Delsarte–Yudin bounds for 28 quaternionic lines on ℍP³ with the long-range repulsion −r

N = 28 lines in quaternionic 4-space act as classical particles. Unit vectors x and y have the distance r = √(1 − |⟨x,y⟩|²). The energy E sums −r over all 378 pairs, and E₀ is its minimum.

Bounds are rounded outwards (lower ones down, upper ones up). Gaps come from the printed bounds.

With t = |⟨x,y⟩|², a pair has f(t) = −(1 − t)^(1/2). The zonal polynomials of ℍP³ are P₁ = (4t − 1)/3, P₂ = (15t² − 9t + 1)/7, P₃ = (55t³ − 55t² + 15t − 1)/14, P₄ = (1001t⁴ − 1430t³ + 660t² − 110t + 5)/126, … By the addition theorem, each structure factor S_k = 1 + (1/14) Σ_pairs P_k(t) is a sum of squares. For h = Σ c_k P_k,
E = 392 c₀ − 14 h(1) + Σ_pairs (f − h) + 14 Σ_(k≥1) c_k S_k,
so E₀ ≥ 392 c₀ − 14 h(1) if h ≤ f and c₁, c₂, … ≥ 0.

Where should h touch f? The uniform moments are ⟨t^j⟩ = 1/4, 1/12, … If S₁ to S_m vanished, a particle's 27 partners would have Σ t^j = 28⟨t^j⟩ − 1 = 6, 4/3, … up to j = m. Rule m, the Gauss or Radau quadrature for these sums, puts w partners at each root t of a polynomial. As f's derivatives are nonnegative, its Hermite interpolant there is an h ≤ f. Each has c_k ≥ 0, and proves E₀ ≥ 14 Σ w f. The last column is the rule's own 1 + Σ w P_(m+1)(t), which no real configuration can make negative. All entries are calculated from the unrounded t and w.
m | polynomial | t (w) | f(t) | lower bound | S_(m+1)
1 | 9t − 2 | 2/9 (27) | −0.8819 | −333.3646652 | 0
The rule for m = 2 is the same. Rule 1 has S₃ = 1.4, S₄ = 0.98, S₅ = 0.92, S₆ = 1.0, S₇ = 0.99, and nothing negative up to k = 12, so by duality those degrees add nothing.

The best of 1000 numerical descents has, numerically, 28 inequivalent sites, with t from 0.221 to 0.224. Its verified energy gives −333.3646652 ≤ E₀ ≤ −333.3646457. Random positions average −325.662, so the correlation energy (the amount that the upper bound saves) is 7.703. Relative to the correlation energy, the gap is 0.00025% at degree 1.

Of the remaining gap of 1.95×10⁻⁵, Σ (f − h) supplies over 99.9% (all shares are uncertified, and from unrounded values). Here the trial's pairs are assigned to the relaxed optimum's nearest shell in t:
r | partners, relaxed | partners, trial | share of gap
0.882 | 27.0 | 27 | over 99.9%
The S_k supply under 0.1%. Forbidding P_k at degree 1 adds the last column to the relative gap. A 0 means zero within the solvers' tolerance.
k | c_k | relaxed S_k | trial S_k | share of gap | loss
1 | 0.425 | 0 | 0 | 0% | 579%

No slack term can exceed the gap, so a ground state has every r in [0.876, 0.888] (by interval bounds on the last f − h; the trial's least is 0.881) and S₁ ≤ 1.95×10⁻⁵/(14c₁) ≤ 3.3×10⁻⁶.